Weighted clusters for the transverse-field Ising ferromagnet on a bond-depleted square lattice, J = (−1, −0.4), h = 1.5

Spins 1/2 with Pauli matrices X, Y, Z sit on an infinite square lattice with 1/5 of its bonds removed. Its 2D cell has five sites (A, B1 to B4), and B1(0,1) is B1 shifted by (0,1) cells. Each cell's eight bonds form two symmetry classes:
class 1, J₁ = −1: A–B1(0,1), A–B2, A–B3(1,0), A–B4(1,1) (making four-arm stars)
class 2, J₂ = −0.4: B1–B2, B1–B4, B2–B3, B3–B4 (making squares)
H = Σ J ZᵢZⱼ − h Σ Xᵢ counts each bond once, with h = 1.5. Bound the ground-state energy per site, e.

Bounds are rounded outwards (lower ones down, upper ones up), and a tiny safety margin can shift even round values. Unless stated otherwise, gaps and percentages come from the printed numbers.

Let z₁, z₂ be the means of ⟨ZZ⟩ over each class and x(A), x(B) those of ⟨X⟩ over each letter's sites. Then e = −0.8 z₁ − 0.32 z₂ − 0.3 x(A) − 1.2 x(B). A site's X term anticommutes with its half of its bonds, of norm 2 at an A site and 0.9 at a B site. Their squares add, so e ≥ −(1/5)√(1.5² + 2²) − (4/5)√(1.5² + 0.9²) ≥ −1.8995.

Any state bounds e from above. These repeat a unit along the given cell vectors, perhaps with commuting or disjoint gates on top, so that interval arithmetic can evaluate them on the infinite lattice.
optimized unit | repeated by | e ≤
five unentangled spins | (1,0) (0,1) | −1.6491
five spins with 8 commuting gates exp(−iθSᶻSᶻ), one a bond, in local axes | (1,0) (0,1) | −1.6702
one 15-site cluster | (1,0) (0,3) | −1.6710
one 15-site cluster joined by three 4-site gates | (1,1) (1,−2) | −1.6765

For Anderson's cluster bound, spread one cell's total couplings, −4 for z₁, −1.6 for z₂, −1.5 for x(A) and −6 for x(B), over the matching terms in a cluster, to make an operator W. Averaged over its symmetry copies, ⟨W⟩ = 5e in the ground state, so e ≥ λ/5 for its lowest eigenvalue λ. The weights can be tuned, and other terms added with weights that cancel over equivalent places, since neither changes that average. These are six of 47 clusters tried with tuned weights, each the best trade-off of bound and simplicity in its size range, except IV, picked as a weaker contrast:
I, B1 with its three neighbours and one further site: B1, A(0,−1), B2, B4, B4(1,0)
II, a class-1 bond with its five neighbours: A, B1(0,1), B2, B4(0,1), B4(1,1), B2(0,1), B3(1,0)
III, a class-1 bond with its five neighbours and two further sites: A, B1(0,1), B2, B4(0,1), B4(1,1), B2(0,1), B3(1,0), B3(1,1), A(0,1)
IV, A with its four neighbours and four further sites: A, B2, B1(0,1), B3(1,0), B4(1,1), B1, B2(1,0), B4(0,1), B3(1,1)
V, a class-1 bond with its five neighbours and four further sites: A, B1(0,1), B2, B4(0,1), B4(1,1), B2(0,1), B3(1,0), B3(1,1), A(0,1), A(−1,0), B3
VI, A with its four neighbours and eight further sites: A, B2, B1(0,1), B3(1,0), B4(1,1), B1, B2(1,0), B4(0,1), B3(1,1), B3, B2(0,1), B4(1,0), B1(1,1)

The table has certified lower bounds on e, with the number of free weights in brackets. The gap is from a row's best bound to the best trial state's energy, relative to that energy's magnitude, 1.6765.
cluster | sites | bonds by class | equal weights | tuned weights | added pair terms | added three-site terms | gap | seconds
I | 5 | 2+2 | −1.8108 | −1.7390 (5) | −1.7390 (9) | none free | 3.7% | 0.1
II | 7 | 4+2 | −1.7512 | −1.7127 (9) | −1.7098 (29) | −1.7097 (80) | 2.0% | 0.7
III | 9 | 6+3 | −1.7391 | −1.7021 (14) | −1.6973 (61) | not run | 1.2% | 3
IV | 9 | 4+4 | −1.7659 | −1.7096 (1) | none free | none free | 2.0% | 0.3
V | 11 | 8+4 | −1.7231 | −1.6971 (19) | −1.6926 (105) | not run | 0.96% | 42
VI | 13 | 4+8 | −1.8209 | −1.6930 (3) | −1.6929 (8) | not run | 0.98% | 18
On V, tuned weights close 56% of the gap from −1.7231 and added pair terms 9.7%.

Number the sites of III from 1 to 9. Each row's terms share its weight evenly.
for | terms | equal weight | mean in a ground state of that W | tuned weight
z₁ | 1–2 | −2/3 | 0.558 | −1.71
z₁ | 1–3 | −2/3 | 0.474 | −0.61
z₁ | 1–5 | −2/3 | 0.537 | −0.81
z₁ | 1–7 | −2/3 | 0.474 | −0.6
z₁ | 6–9 | −2/3 | 0.492 | −0.3
z₁ | 8–9 | −2/3 | 0.489 | 0.03
z₂ | 2–4 | −8/15 | 0.363 | −0.59
z₂ | 2–6 | −8/15 | 0.451 | −0.84
z₂ | 5–8 | −8/15 | 0.434 | −0.17
x(A) | 1 | −0.75 | 0.616 | −1.5
x(A) | 9 | −0.75 | 0.774 | 0
x(B) | 2 | −6/7 | 0.737 | −3.01
x(B) | 3 | −6/7 | 0.872 | −0.47
x(B) | 4 | −6/7 | 0.925 | −0.29
x(B) | 5 | −6/7 | 0.786 | −0.87
x(B) | 6 | −6/7 | 0.801 | −0.86
x(B) | 7 | −6/7 | 0.872 | −0.47
x(B) | 8 | −6/7 | 0.806 | −0.03
Equal weights let x(B) be 0.737 on site 2 but 0.925 on the equivalent site 4. Tuning gives these two terms the weights −3.0 and −0.29, and both means become 0.828 in a mixture of the tuned W's lowest states. With these rounded weights, interval Cholesky factorization proves W ≥ −8.5103, so e ≥ −1.7021.

That optimum still tells apart operators that the lattice makes equivalent. Added terms equalize the sets (a), (b) and (c) in turn, each the best of up to four tried, using seven of the 47 further free weights.
set | added terms | mean just before its turn | weight
(a) | Z₂Z₃ | 0.313 | −0.09
(a) | Z₂Z₅ | 0.305 | −0.14
(a) | Z₃Z₇ | 0.367 | 0.13
(a) | Z₅Z₇ | 0.348 | 0.12
(a) | Z₆Z₈ | 0.301 | −0.02
(b) | Z₁Z₄ | 0.416 | 0.18
(b) | Z₁Z₈ | 0.375 | −0.05
(b) | Z₂Z₉ | 0.355 | −0.13
(c) | Z₂Z₇ | 0.320 | −0.11
(c) | Z₃Z₅ | 0.360 | 0.11
The 18 earlier weights are now −1.9, −0.64, −0.7, −0.64, −0.17, 0.05, −0.75, −0.79, −0.06, −1.5, 0, −3.75, −0.38, −0.25, −0.54, −0.7, −0.38, 0. With this rounding, W ≥ −8.4975, so e ≥ −1.6995, a gain of 0.0026. With unrounded weights, the three steps bring 46%, 36% and 18% of the gain. The table's −1.6973 comes from a separate certificate, with all 61 free weights tuned to seven decimals.

The best lower bound is the table's entry for V with added pair terms, whose certificate isn't printed. So −1.6926 ≤ e ≤ −1.6765, which is 0.0274 to 0.0435 below the unentangled state's −1.6491. Quantum Monte Carlo on 980 sites at temperature 1/10 gives an uncertified −1.6776 ± 0.0005, 93% of the way from the lower bound to the upper.
uncertified mean | optimum of cluster V | best trial state | difference × coefficient in e
z₁ | 0.4864 | 0.5202 | −0.0270
z₂ | 0.3487 | 0.3713 | −0.0072
x(A) | 0.6726 | 0.6172 | 0.0166
x(B) | 0.8251 | 0.7970 | 0.0337
The last column adds up to 0.0161, which is cluster V's gap.

Retuning cluster V, without added terms, at other values of h gives these bounds, beside its uncertified means:
h | e ≥ | z₁ | z₂ | x(A) | x(B)
0 | −1.1201 | 1.00 | 1.00 | 0.00 | 0.00
0.5 | −1.1819 | 0.95 | 0.92 | 0.13 | 0.28
1 | −1.3686 | 0.79 | 0.71 | 0.33 | 0.55
2 | −2.1327 | 0.30 | 0.18 | 0.85 | 0.93
2.5 | −2.6017 | 0.22 | 0.12 | 0.91 | 0.96
3.5 | −3.5701 | 0.15 | 0.07 | 0.96 | 0.98
Used as a trial state at another h, the original ground state has energy e + (−0.2 x(A) − 0.8 x(B))(h − 1.5), which can't be below that row's bound. Since e ≤ −1.6765, h = 2 gives 0.2 x(A) + 0.8 x(B) ≤ (−2.1327 + 1.6765)/(−0.5) ≤ 0.913 and h = 1 gives 0.2 x(A) + 0.8 x(B) ≥ (−1.3686 + 1.6765)/0.5 ≥ 0.615.